Building the Kantorovich potential of three electrons on 12 sites of a triangular lattice

A finite lattice model has three electrons, at most two per site. Along two unit vectors at 60°, the sites are A (2,0), B (0,1), C (1,1), D (2,1), E (0,2), F (1,2), G (2,2), H (3,2), J (0,3), K (1,3), L (0,4), M (1,4):

     A
  B C D
   E F G H
    J K
     L M

The screened pair energy 100 exp(−r/2)/r is rounded to w = 61, 24, 18, 10, 7, 5, 5 at squared distances r² = 1, 3, 4, 7, 9, 12, 13. A pair on one site has w = 90. The mean occupations are ρ = A 0.3, B 0.1, C 0.2, D 0.1, E 0.3, F 0.1, G 0.4, H 0.4, J 0.3, K 0.2, L 0.5, M 0.1. A plan is a mixture of configurations (lists of occupied sites) with these means, and V is the least mean repulsion of any plan. No quantum state with these occupations has less.

The pair energies are
   A  B  C  D  E  F  G  H  J  K  L  M
A 90 24 61 61 18 24 18 10 10 10  5  5
B    90 61 18 61 24 10  5 18 10  7  5
C       90 61 61 61 24 10 24 18 10  7
D          90 24 61 61 24 18 24 10 10
E             90 61 18  7 61 24 18 10
F                90 61 18 61 61 24 18
G                   90 61 24 61 18 24
H                      90 10 24 10 18
J                         90 61 61 24
K                            90 61 61
L                               90 61
M                                  90

Given any potential u on the sites, call a configuration's repulsion minus its sum of u its net energy. If c is the lowest of the 352 net energies, averaging gives V ≥ c + Σ u_i ρ_i. Start from the Hartree potential Σ_j w_ij ρ_j, rounded: u = A 75, B 68, C 103, D 105, E 102, F 131, G 120, H 87, J 122, K 130, L 106, M 85. The lowest is CGL, with c = 52 − 103 − 120 − 106 = −277, so V ≥ −277 + 311 = 34.

If every lowest configuration has at most k electrons in a set S, but ρ(S) > k, raising u on S by δ gains δ(ρ(S) − k), until a fuller configuration ties. Each step scans many sets for an S with a large gain. It lists the configurations that are lowest, then one that ties with them soonest and its present net energy.
1. S = ABKM has ρ = 0.7 but gets none from CGL. CHK has 1 there, at 52 − 103 − 87 − 130 = −268, so δ = 9. Now u = (84, 77, 103, 105, 102, 131, 120, 87, 122, 139, 106, 94), c = −277, V ≥ 40.3.
2. S = ABDEHJLM has ρ = 2.1 but gets 1 from CGL, CHK. AGJ has 2 there, at 52 − 84 − 120 − 122 = −274, so δ = 3. Now u = (87, 80, 103, 108, 105, 131, 120, 90, 125, 139, 109, 97), c = −280, V ≥ 43.6.
3. S = ABCDEHJL has ρ = 2.2 but gets 2 from AGJ, CGL, CHK, DEK, EGL. CHJ has 3 there, at 44 − 103 − 90 − 125 = −274, so δ = 6. Now u = (93, 86, 109, 114, 111, 131, 120, 96, 131, 139, 115, 97), c = −292, V ≥ 44.8.
4. S = ABDHLM has ρ = 1.5 but gets 1 from AGJ, CGL, CHJ, CHK, DEK, EGL. AHJ has 2 there, at 30 − 93 − 96 − 131 = −290, so δ = 2. Now u = (95, 88, 109, 116, 111, 131, 120, 98, 131, 139, 117, 99), c = −294, V ≥ 45.8.
5. S = B has ρ = 0.1 but gets none from AGJ, AHJ, CGL, CHJ, CHK, CHL, DEK, DJM, EGL, FHL. BDK has 1 there, at 52 − 88 − 116 − 139 = −291, so δ = 3. Now u = (95, 91, 109, 116, 111, 131, 120, 98, 131, 139, 117, 99), c = −294, V ≥ 46.1.
6. S = AKLM has ρ = 1.1 but gets at most 1 from AGJ, AHJ, BDK, CGL, CHJ, CHK, CHL, DEK, DJM, EGL, FHL. AEK has 2 there, at 52 − 95 − 111 − 139 = −293, so δ = 1. Now u = (96, 91, 109, 116, 111, 131, 120, 98, 131, 140, 118, 100), c = −295, V ≥ 46.2.

No set is short now, yet the lowest configurations still can't be mixed into ρ. Maximizing over all potentials at once, a linear program, gives u = (96, 93, 110, 115, 112, 132, 120, 98, 130, 138, 116, 101), c = −294 and V ≥ 46.3. Its lowest configurations do yield a plan, which attains that bound:
probability | configuration | repulsion | sum of u
0.2 | AHJ | 10 + 10 + 10 = 30 | 324
0.2 | EGL | 18 + 18 + 18 = 54 | 348
0.1 | AEK | 18 + 10 + 24 = 52 | 346
0.1 | BGL | 10 + 7 + 18 = 35 | 329
0.1 | CGL | 24 + 10 + 18 = 52 | 346
0.1 | CHK | 10 + 18 + 24 = 52 | 346
0.1 | DJM | 18 + 10 + 24 = 52 | 346
0.1 | FHL | 18 + 24 + 10 = 52 | 346
Hence V = 0.2·30 + 0.2·54 + 0.1·52 + 0.1·35 + 0.1·52 + 0.1·52 + 0.1·52 + 0.1·52 = 46.3, which is 109.06 below the mean field, ½Σ_ij w_ij ρ_i ρ_j = 155.36. Relative to that 109.06, the gap was 11% initially, 5.5% after step 1, 1.4% after step 3, 0.18% after step 5 and 0.092% after step 6.

An error in the potential leaves the bound valid, at this price:
change | a lowest configuration | change in c | change in Σ u_i ρ_i | loss
u_L + 5 | BGL | −5 | 2.5 | 2.5
u_L − 5 | AEK | 0 | −2.5 | 2.5
u_A + 5 | AEK | −5 | 1.5 | 3.5
u_A − 5 | BDK | 0 | −1.5 | 1.5
u_C + 5 | CGL | −5 | 1 | 4
u_C − 5 | AEK | 0 | −1 | 1
u_D + 5 | BDK | −5 | 0.5 | 4.5
u_D − 5 | AEK | 0 | −0.5 | 0.5